Six spin-polarized electrons on Haldane's sphere at 2l = 15 with Coulomb repulsion

N = 6 spin-polarized electrons share the 16 orbitals of one Landau level on a sphere, a finite shell with l = 15/2. That is the value 2l = 3 N − 3 of Laughlin's ν = 1/3 state. With n_m the number of pairs of angular momentum 2l − m (m odd), and Haldane's pseudopotentials V_m as coefficients,
H = 0.4781 n₁ + 0.3092 n₃ + 0.2526 n₅ + 0.2237 n₇ + 0.2068 n₉ + 0.1966 n₁₁ + 0.1908 n₁₃ + 0.1885 n₁₅.
These are the rounded values for 1/r (in units of e²/εℓ) in the n = 0 Landau level, with r the chord in magnetic lengths ℓ and radius √(15/2). There is no neutralizing background. Bound the ground-state energy E.

Bounds are rounded outwards (lower ones down, upper ones up), and the certificate's constant down. Gaps come from the printed numbers.

The 8 numbers n_m ≥ 0 sum to 15. Spread evenly over the pair states they give 4.5378, the mean energy of all 8,008 states. The occupations 1000001111000001 of the L_z orbitals give E ≤ 4.1059. An unrestricted determinant (0.3 s) gives E ≤ 4.0332. The best vector in 338 occupation states (20 ms) gives E ≤ 3.8717. Gaps to the best upper bound are given as shares of the 0.6661 gained below that mean.

Minimizing ⟨H⟩ over mean n_m, under conditions that every state obeys, bounds E from below. The rank-k density multipole has the square G_k = 6 + 2 Σ R_k(m) n_m ≥ 0, where the 6j symbol in R_k(m) = 16(−1)^m{15/2 15/2 15−m; 15/2 15/2 k} makes it a polynomial in x = (15 − m)(16 − m)/127.5 − 1: R₁ = x, R₂ = (255 x² + 2 x − 85)/168.
With G₁ alone, the minimum 3.6977 has n₅ = 225/19 and n₇ = 60/19, where R₁ ≈ −0.137, −0.435 and G₁ = 0. Dually, with rounded multipliers, every V_m ≥ 0.2659 + 0.0970 R₁, and Σ R_k n_m ≥ −3, so E ≥ 15·0.2659 − 3·0.0970 ≥ 3.6975.
With G₁ and G₂ alone, the minimum 3.8334 has n₃ ≈ 3.84, n₅ ≈ 8.47 and n₁₅ ≈ 2.70, where R₂ ≈ −0.427, −0.479, 1.000 and G₁ = G₂ = 0. Dually, again with rounded multipliers, every V_m ≥ 0.2945 + 0.1505 R₁ + 0.0445 R₂, so E ≥ 15·0.2945 − 3·0.1950 ≥ 3.8325.
With G₁, …, G₁₀ alone, the minimum 3.8346 has n₃ ≈ 3.92, n₅ ≈ 8.31, n₁₃ ≈ 0.888 and n₁₅ ≈ 1.89, where R₉ ≈ −0.297, −0.034, 0.378, −1.000 and G₁ = G₂ = G₉ = 0.
Each row gives the bound, and the multipole that its minimum violates most, both from unrounded n_m.
conditions | E ≥ | gap | worst multipole | time
G_k, k ≤ 1 | 3.6977 | 26% | G₂ = −6.8 | <1 ms
G_k, k ≤ 2 | 3.8334 | 5.7% | G₁₁ = −5.2 | <1 ms
G_k, k ≤ 3 | 3.8334 | 5.7% | G₁₁ = −5.2 | <1 ms
G_k, k ≤ 4 | 3.8334 | 5.7% | G₁₁ = −5.2 | <1 ms
G_k, k ≤ 5 | 3.8334 | 5.7% | G₁₁ = −5.2 | <1 ms
G_k, k ≤ 6 | 3.8334 | 5.7% | G₁₁ = −5.2 | <1 ms
G_k, k ≤ 8 | 3.8334 | 5.7% | G₁₁ = −5.2 | <1 ms
G_k, k ≤ 10 | 3.8346 | 5.6% | G₁₁ = −2.6 | 1 ms
G_k, k ≤ 12 | 3.8362 | 5.3% | all ≥ 0 | 2 ms
Onsager's choice, subtracting the potential's own multipole expansion, gives 2.6588 (gap 182%).

A rounded certificate for the full linear program subtracts
0.0725 G₁ + 0.0197 G₂ + 0.0024 G₁₀ + 0.0027 G₁₁
from H, leaving the constant −0.583800 and pair energies ≥ 0.294630. So E ≥ 15·0.294630 − 0.583800 ≥ 3.8356. The best trial state's excess of 0.0361 over that sits, by unrounded values, in G₂ (35%), G₁₁ (24%), G₁₀ (17%), n₉ (11%) and n₁₁ (8%), with the other 5% in smaller terms. The unrounded certificate, which isn't printed, proves the stronger 3.8362.

For cubic O, O†O + OO† has no three-body part, so it constrains the n_m too. Its positivity for O = a†a†a† (T1: 18 blocks up to 3×3, 30 ms) gives 3.8420 (gap 4.5%). Adding O = a†a†a (T2: 22 blocks up to 8×8, 80 ms) gives 3.8635 (gap 1.2%). In all, 3.8635 ≤ E ≤ 3.8717, with the lower bound from the run with T2, whose own certificate isn't printed.

The mean n_m at each optimum, and the structure factor from all the unrounded n_m (uncertified):
m | x | spread evenly | linear program | + T1, T2 | best trial
1 | 0.65 | 3.63 | 0 | 0.00 | 0.01
3 | 0.22 | 3.13 | 4.02 | 5.64 | 5.97
5 | −0.14 | 2.63 | 8.06 | 4.10 | 3.36
7 | −0.44 | 2.13 | 0.08 | 1.71 | 1.83
9 | −0.67 | 1.63 | 0 | 1.13 | 1.54
11 | −0.84 | 1.13 | 0 | 1.05 | 1.25
13 | −0.95 | 0.63 | 1.74 | 1.14 | 0.85
15 | −1.00 | 0.13 | 1.10 | 0.22 | 0.19
G_k/6 for k = 1, …, 12, linear program: 0, 0, 0.28, 2.81, 0.39, 0.87, 0.78, 1.55, 0.36, 0, 0, 0.67.
+ T1, T2: 0.00, 0.08, 0.56, 1.76, 1.30, 1.03, 0.77, 0.59, 0.46, 0.33, 0.49, 0.56.
Best trial: 0.00, 0.11, 0.60, 1.56, 1.49, 1.08, 0.69, 0.50, 0.40, 0.42, 0.54, 0.64.

Adding ⟨H⟩ ≤ 3.8718 (just above the upper bound) and extremizing each quantity proves that every ground state has ⟨n₁⟩ ≤ 0.11, 5.30 ≤ ⟨n₃⟩ ≤ 6.21, 7.71 ≤ ⟨G₄⟩ ≤ 12.45 and G₁ ≤ 0.111. As L(L + 1) = 63.75 G₁, its angular momentum is L ≤ 2, out of a possible 30.